Random springs in a harmonic triangular lattice: the zero-point energy

Atoms of mass 1 on the infinite triangular lattice have one displacement x each. A site has 6 neighbours. A bond costs ½K(x_i − x_j)², with K = 1. Independently, with probability 3/4, each bond has its stiffness multiplied by 1/4.
Bound the quantum ground-state energy per atom, e, with ħ = 1.

Bounds and ranges, including those in percent, are rounded outwards (lower ends down, upper ends up). Gaps and other percentages come from the printed bounds.

Let ξ = 1 or 1/4 be the factor on a bond's stiffness, so that ξ_k = ⟨ξᵏ⟩ = 7/16, 19/64, 67/256, 259/1024, 1027/4096. With D the force-constant matrix in mass-weighted coordinates, e = ½ tr √D per atom. This is 1.18522 to 1.18525 if every ξ = 1, and 0.59261 to 0.59263 if every ξ = 1/4. It is jointly concave in the ξ's and, as a trace norm, jointly convex in their square roots. By Jensen's inequality, the uniform crystal with ξ = 7/16 gives e ≤ 0.7840, and that with ξ = 25/64 = ⟨√ξ⟩² gives e ≥ 0.7407. The latter is also the energy of two pure domains, up to rounding.

At most μ₀ = 1 mode per atom can have ω > 0. The moments μ_k = tr Dᵏ per atom are sums over closed walks on the springs. Staying on one has the weight K(1/m_i + 1/m_j), and stepping to another at the same atom ±K/m. Using one bond j times brings a factor ξ_j:
μ₁ = 6ξ₁ = 21/8
μ₂ = 12ξ₂ + 30ξ₁² = 1191/128
μ₃ = 24ξ₃ + 180ξ₁ξ₂ + 108ξ₁³ = 39633/1024
μ₄ = 48ξ₄ + 480ξ₁ξ₃ + 270ξ₂² + 1404ξ₁²ξ₂ + 192ξ₁⁴ = 727911/4096
μ₅ = 96ξ₅ + 1200ξ₁ξ₄ + 1500ξ₂ξ₃ + 4860ξ₁²ξ₃ + 5400ξ₁ξ₂² + 6240ξ₁³ξ₂ − 540ξ₁⁵ ≈ 871.5566

Now 2e sums ω over the modes, and μ_k sums ω²ᵏ. By Hölder's inequality, e ≤ ½√(μ₀μ₁) ≤ 0.8101 and e ≥ ½√(μ₁³/μ₂) ≥ 0.6971. Polynomials that are nonnegative for ω ≥ 0 and have no odd power beyond ω, summed over the modes, do better:
(ω − 1)²(ω − 2)²(ω² + 6ω + 11) = ω⁶ − 12ω⁴ + 75ω² − 108ω + 44 ≥ 0, so 216e ≤ 44μ₀ + 75μ₁ − 12μ₂ + μ₃, or e ≤ 0.7775.
ω(ω − 1.5)²(ω − 2.5)²(316ω³ + 2528ω² + 7201ω + 7680) = 316ω⁸ − 5597ω⁶ + 36387.25ω⁴ − 129135.9375ω² + 108000ω ≥ 0, so 216000e ≥ 129135.9375μ₁ − 36387.25μ₂ + 5597μ₃ − 316μ₄, or e ≥ 0.7448.

Such polynomials with n double roots need the moments up to μ_2n, and the best roots are Gauss nodes. The moments are exact, from an expansion in the fluctuations of ξ with the listed number of terms.
n | μ_2n/μ_(2n−1) | terms | e ≥ | e ≤ | gap/upper bound | seconds from n − 1 to n
2 | 4.59 | 208 | 0.7493 | 0.7752 | 3.3% | 0.004
3 | 5.14 | 2256 | 0.7598 | 0.7704 | 1.4% | 0.01
4 | 5.49 | 22689 | 0.7634 | 0.7689 | 0.72% | 0.1
5 | 5.74 | 221523 | 0.7651 | 0.7683 | 0.42% | 1
6 | 5.93 | 2120782 | 0.76601 | 0.76794 | 0.25% | 15
In all, 0.76601 ≤ e ≤ 0.76794.

The random mixture lies 3.4% to 3.7% above two pure domains. At other probabilities, with n = 5:
probability | μ₁ | μ₂ | e ≥ | e ≤ | excess over domains
0.1 | 5.55 | 36.54375 | 1.13542 | 1.13735 | 0.8% to 1.1%
0.25 | 4.875 | 28.992 | 1.05908 | 1.06125 | 2.1% to 2.4%
0.5 | 3.75 | 18.09375 | 0.92055 | 0.92319 | 3.5% to 3.9%
0.9 | 1.95 | 5.04375 | 0.66290 | 0.66579 | 1.6% to 2.2%